Bosons with frustrated hopping on the triangular lattice at filling 1/2

Each site of the infinite triangular lattice holds any number of bosons, n = b†b. A site has 6 neighbours.
H = Σ_⟨ij⟩ K_ij + Σ u_i, with K_ij = b_i†b_j + h.c. and u = 6n(n − 1).
Bound e, the lowest energy per site at mean density ⟨n⟩ = 1/2.

Bounds and percentage ranges are rounded outwards (lower ends down, upper ends up). Gaps and other percentages come from the printed numbers.

Anderson's bound writes H as a sum of overlapping cluster Hamiltonians h, each at least its lowest level. A chemical potential handles the density: replacing u by v = u + 1.5n shifts e by 0.75. Each h conserves N = Σ n, so small N can be diagonalized (levels at or near the minimum are rounded down, to certified floors). For the tail of large N, h is bounded by a sum of one-site floors, since ±K_ij ≤ n_i + n_j.
A bond has h = K₁₂ + (1/6)(v₁ + v₂). On |0, 2⟩, |1, 1⟩, |2, 0⟩ it is [5/2, √2, 0; √2, 1/2, √2; 0, √2, 5/2]. For N = 0…2 the lowest levels are 0, −0.7501, −0.736. For whole n the floor is n² − 1.75n ≥ n − 1.75 on each end, so h ≥ N − 3.5, which is at least −0.5 from N = 3 on. So e ≥ −0.75 + 3 × (−0.7501) ≥ −3.001.

Trial states bound e from above. The best Gutzwiller product of one-site states that was found has probabilities P(0), P(1), … ≈ 0.515, 0.471, 0.014, <0.001, … with |⟨b⟩| = 0.61; its phases are optimized over a 3-site cell. From its unrounded amplitudes, on-site energy 0.1783 and hopping −1.1211 give e ≤ −0.942. Products of clusters of 2 sites, holding 1/6 of the bonds, give −0.951. Those of 3 sites, holding 1/3 of the bonds, give −0.959.

In the table, a cluster's bonds first have equal weights within a class, each with its share of its ends. Then each u, n and bond gets its own weight. The chemical potential is optimized for every entry. Sectors up to the listed N are certified one by one. Gaps from the reweighted bounds to −0.959 are relative to T = 1.13, the size of the hopping energy in the cluster product.
clusters | sites | N ≤ | states in the largest sector | e ≥ (equal) | e ≥ (reweighted) | gap | seconds
bonds | 2 | 24 | 25 | −3.001 | −3.001 | 181% | 0.09
pairs of adjacent bonds | 3 | 5 | 21 | −2.584 | −2.583 | 144% | 0.06
triangles | 3 | 5 | 21 | −1.187 | −1.187 | 20% | 0.03
two triangles on one bond | 4 | 6 | 84 | −1.600 | −1.180 | 20% | 0.1

Once averaged over the lattice's symmetries, a state has the same ⟨n⟩, ⟨u⟩ and ⟨K⟩ throughout each class, and reweighting exploits that. The optimum of the equally weighted two triangles on one bond has these uncertified averages:
part | averages | its best share of the class's u or K
α: 2 sites of degree 2 | ⟨n⟩ = 0.57, ⟨u⟩ = 0.29 | 0.30
β: 2 sites of degree 3 | ⟨n⟩ = 0.45, ⟨u⟩ = 0.03 | 0.70
4 bonds α–β | ⟨K⟩ = −0.86 | 0.67
1 bond β–β | ⟨K⟩ = 0.56 | 0.33
After reweighting, ⟨u⟩ = 0.12 on sites and ⟨K⟩ = −0.43 on bonds. Leaving the weights of n, of u or of the bonds unoptimized gives −1.184, −1.183 or −1.541. With all weights free, also making equivalent sites agree on every P(n) up to n = 4 adds nothing visible. At the reweighted optimum (−1.180) the 4-site cluster has N = 2, and P(n) ≈ 0.510, 0.480, 0.010, <0.001, … on a site of degree 3, against 0.514, 0.472, 0.014, <0.001, … in the cluster product. Thus −1.180 ≤ e ≤ −0.959, and the Gutzwiller bound is too high by 1.5% to 22% of T.

With the hopping scaled by s, using reweighted two triangles on one bond:
s | e ≥ | Gutzwiller e ≤ | its largest |⟨b⟩|
1/4 | −0.265 | −0.199 | 0.53
1/2 | −0.553 | −0.423 | 0.56
3/4 | −0.860 | −0.672 | 0.59
5/4 | −1.510 | −1.231 | 0.63
3/2 | −1.849 | −1.535 | 0.64
2 | −2.542 | −2.174 | 0.66
As e is concave in s, the true hopping energy at s = 1 is at least (−2.542 + 0.959)/1 = −1.583 and at most (−0.959 + 0.265)/0.75 < −0.925.